Three electrons on a sphere

Three electrons move on a continuous sphere of radius R = 0.5 bohr. In units of R and ħ²/mR², and with angular momenta l, H = Σ½lᵢ² + ΣV over three pairs, with V = 0.5/r along the chord r. E is the lowest level of symmetry ⁴P°.

Bounds are rounded outwards (lower ones down, upper ones up). Gaps come from the printed numbers.

Shells l = 0, 1, 2, 3, … have energies 0, 1, 3, 6, … This symmetry first occurs in the configuration spd, and has 1, 1, 1, 1, 1, 1, 1, … multiplets at kinetic energies 4, 7, 9, 12, 13, 14, 16, … So r ≤ 2 gives E ≥ 4 + 3 × 0.25 = 4.75.

In Legendre polynomials 1/r = ΣPₖ and r = 4/3 − (4/5)P₁ − (4/21)P₂ − (4/45)P₃ − … By exchange symmetry and angular momentum J, that state and the first of some other symmetries have these numbers of pairs.
pair | J | ⟨1/r⟩ = ⟨P₀⟩ + ⟨P₁⟩ + … | ⟨r⟩ | ⁴P° | ⁴D° | ⁴F° | ⁴S°
sp, antisymmetric | 1 | 1 − 1/3 = 2/3 | 8/5 | 1 | 1 | 1 | 0
sd, antisymmetric | 2 | 1 + 0 − 1/5 = 4/5 | 48/35 | 1 | 1 | 1 | 0
p², antisymmetric | 1 | 1 + 0 − 1/5 = 4/5 | 48/35 | 0 | 0 | 0 | 3
pd, antisymmetric | 1 | 1 − 1/15 + 1/5 − 9/35 = 92/105 | 48/35 | 1 | 0 | 0 | 0
pd, antisymmetric | 2 | 1 + 1/5 − 1/5 − 3/35 = 32/35 | 128/105 | 0 | 1 | 0 | 0
pd, antisymmetric | 3 | 1 − 2/5 + 2/35 − 3/245 = 158/245 | 1208/735 | 0 | 0 | 1 | 0
For ⁴P°, first order is 4 + 0.5 × (0.6667 + 0.8000 + 0.8762), so E ≤ 5.172. Bazley's V ≥ Π(ΠV⁻¹Π)⁻¹Π, with Π projecting on this configuration, puts 1/⟨r⟩ for ⟨1/r⟩, giving 4 + 0.5 × (0.6250 + 0.7292 + 0.7292) ≈ 5.042. The untouched levels start at 7, so E ≥ 5.041.

Projecting V + c on all products under a kinetic cut leaves the others above cut − 3c. For example 1/(V + 12.9) ≈ 0.0747 − 0.00248P₁ − 0.00227P₂ − 0.00210P₃ − … Against Rayleigh–Ritz there, relative to the Coulomb shift 1.16:
cut | multiplets | c | lower | upper | gap | time
12 | 3 | 2.2 | 5.1544 | 5.1639 | 0.82% | 20 ms
19 | 7 | 4.6 | 5.1596 | 5.1625 | 0.25% | 30 ms
28 | 15 | 7.6 | 5.1609 | 5.1621 | 0.10% | 80 ms
44 | 32 | 12.9 | 5.16147 | 5.16196 | 0.042% | 0.39 s
At the last cut c = 0 would give 5.15815. Altogether 5.16147 ≤ E ≤ 5.16196. In the trial state's main configurations, the projected (and trial) state has weight 0.998 (0.998) in spd, and its pairs average P₁ ≈ −0.151 (−0.152), P₂ ≈ 0.003 (0.003) and P₃ ≈ −0.089 (−0.089).

The same method encloses those other symmetries' lowest levels.
symmetry | first in | first order | lowest level | against E
⁴D° | spd | 4 + 0.5 × (0.6667 + 0.8000 + 0.9143) ≈ 5.191 | [5.17785, 5.17820] | 0.01589 to 0.01673 above
⁴F° | spd | 4 + 0.5 × (0.6667 + 0.8000 + 0.6449) ≈ 5.056 | [5.04906, 5.04923] | 0.11224 to 0.11290 below
⁴S° | p³ | 3 + 0.5 × (2.4000) ≈ 4.200 | [4.18635, 4.18661] | 0.97486 to 0.97561 below